Classical spins with pseudo-dipolar terms on the honeycomb lattice, with J₁, P₂ and J₃

The infinite honeycomb lattice consists of the integer points (x, y) with x − y not divisible by 3, with metric R² = x² + xy + y². Each site has a classical unit vector S in three dimensions, and each pair of class 1 has the energy J₁ S·S′, each pair of class 2 has the energy P₂(n·S)(n·S′) and each pair of class 3 has the energy J₃ S·S′. For the separation (x, y) from S to S′, n is the shortest integer vector along (x + y, −x, −y).

class | R² | example | pairs per site
1 | 1 | (1,0) to (0,1) | 3/2
2 | 3 | (2,0) to (0,1) | 3
3 | 4 | (−1,0) to (1,0) | 3/2

Bound the ground-state energy per site, E₀, for (J₁, P₂, J₃) = (5, 2, 2), (6, 1, −2), (−5, 1, −1) and (5, −1, 2).

Lower bounds given as decimals are rounded down. Gaps come from the printed bounds.

The Luttinger–Tisza method relaxes |S| = 1 on every site to ⟨|S|²⟩ = 1 on average. The energy is then a quadratic form in Fourier modes, so E₀ ≥ min λ(k), where λ is the lowest eigenvalue of Λ = ½ Σ M e^(ik·r), summed over the separations r from one sublattice to another, with M the matrix of a bond S·MS′. Here k·r = ux + vy, and the sublattices are those of (0,1) and (1,0). The nonzero upper entries are
Λ(1x,1x) = Λ(2x,2x) = P₂(cos(2u−v) + 4cos(u+v) + cos(u−2v))
Λ(1x,1y) = Λ(2x,2y) = −P₂(2cos(2u−v) + 2cos(u+v) − cos(u−2v))
Λ(1x,1z) = Λ(2x,2z) = P₂(cos(2u−v) − 2cos(u+v) − 2cos(u−2v))
Λ(1x,2x) = Λ(1y,2y) = Λ(1z,2z) = (1/2)J₁(e^(i(u−v)) + e^(iv) + e^(−iu)) + (1/2)J₃(e^(2iu) + e^(−2iv) + e^(i(−2u+2v)))
Λ(1y,1y) = Λ(2y,2y) = P₂(4cos(2u−v) + cos(u+v) + cos(u−2v))
Λ(1y,1z) = Λ(2y,2z) = −P₂(2cos(2u−v) − cos(u+v) + 2cos(u−2v))
Λ(1z,1z) = Λ(2z,2z) = P₂(cos(2u−v) + cos(u+v) + 4cos(u−2v))

Symmetric points of the zone, with some exact eigenvalues, are:
k₁ = (0°, 0°): (−3J₁ − 3J₃)/2, (3J₁ + 3J₃)/2, (18P₂ − 3J₁ − 3J₃)/2 (×2), (3J₁ + 18P₂ + 3J₃)/2 (×2)
k₂ = (120°, 0°): −9P₂/2 (×4), 0 (×2)
k₃ = (120°, 60°): (J₁ − 18P₂ − 3J₃)/2, (3J₃ − J₁ − 18P₂)/2, (J₁ − 3J₃)/2, (J₁ + 6P₂ − 3J₃)/2, (3J₃ − J₁)/2, (6P₂ + 3J₃ − J₁)/2

For (5, 2, 2), the largest singular value of M is 5 in class 1, 12 in class 2 and 2 in class 3, so term by term E₀ ≥ −(3/2)·5 − 3·12 − (3/2)·2 = −93/2.
In floating point, λ = −21/2, −9, −37/2 at the symmetric points. The least found is −18.5008, at k = (−58.9°, 58.9°). A grid of N steps along each reciprocal period misses at most B(2π/N)²/8, where B sums bounds on Λ's second derivatives in those phases. With B = 170/3, the grids N = 8, 64, 8192 (refined only where needed, in interval arithmetic) have the least λ = −37/2, −37/2, −18.50077, and so prove E₀ ≥ −22.9, −18.569, −18.5008, in 0.4 s.
Collinear spins with periods (1,1), (3,−3), pointing along [0,1,−1] at (1,0), (2,0); [0,−1,1] at (0,1), (0,2), have energies per site, coupling by coupling, of (5/2, −18, −3) and E = −37/2. So −18.5008 ≤ E₀ ≤ −37/2. Relative to the size of the upper bound, the gaps were 151% (terms) and 0.0043% (Luttinger–Tisza).

For (6, 1, −2), the largest singular value of M is 6 in class 1, 6 in class 2 and 2 in class 3, so term by term E₀ ≥ −(3/2)·6 − 3·6 − (3/2)·2 = −30.
Here λ = −6, −9/2, −15 at the symmetric points. The least found is −15, at k₃. With B = 100/3, the grids N = 8, 64, 8192 each have the least λ = −15, and so prove E₀ ≥ −17.6, −15.041, −15.0001, in 0.1 s.
Collinear spins with periods (1,1), (3,−3), pointing along [0,1,−1] at (1,0), (0,1); [0,−1,1] at (2,0), (0,2), have energies (−3, −9, −3) and E = −15. So −15.0001 ≤ E₀ ≤ −15. The gaps were 100% (terms) and 0.00067% (Luttinger–Tisza, all from the grid and rounding).

For (−5, 1, −1), the largest singular value of M is 5 in class 1, 6 in class 2 and 1 in class 3, so term by term E₀ ≥ −(3/2)·5 − 3·6 − (3/2)·1 = −27.
Here λ = −9, −9/2, −10 at the symmetric points. The least found is −10.0729, at k = (54.2°, −54.2°). With B = 30, the grids N = 8, 64, 8192 have the least λ = −10, −10.0728, −10.072896, and so prove E₀ ≥ −12.4, −10.109, −10.0729, in 0.2 s. The eigenvector there is linearly polarized.
Collinear spins with periods (1,1), (3,−3), pointing along [0,−1,1] at (1,0), (2,0); [0,1,−1] at (0,1), (0,2), have energies (−5/2, −9, 3/2) and E = −10. So −10.0729 ≤ E₀ ≤ −10. The gaps were 170% (terms) and 0.73% (Luttinger–Tisza).

For (5, −1, 2), the largest singular value of M is 5 in class 1, 6 in class 2 and 2 in class 3, so term by term E₀ ≥ −(3/2)·5 − 3·6 − (3/2)·2 = −57/2.
Here λ = −39/2, 0, −7/2 at the symmetric points. The least found is −39/2, at k₁. With B = 98/3, the grids N = 8, 64, 8192 each have the least λ = −39/2, and so prove E₀ ≥ −22.1, −19.540, −19.5001.
Collinear spins with periods (1,1), (−1,2), pointing along [0,1,−1] at (1,0); [0,−1,1] at (0,1), have energies (−15/2, −9, −3) and E = −39/2. So −19.5001 ≤ E₀ ≤ −39/2. The gaps were 46% (terms) and 0.00051% (Luttinger–Tisza, all from the grid and rounding).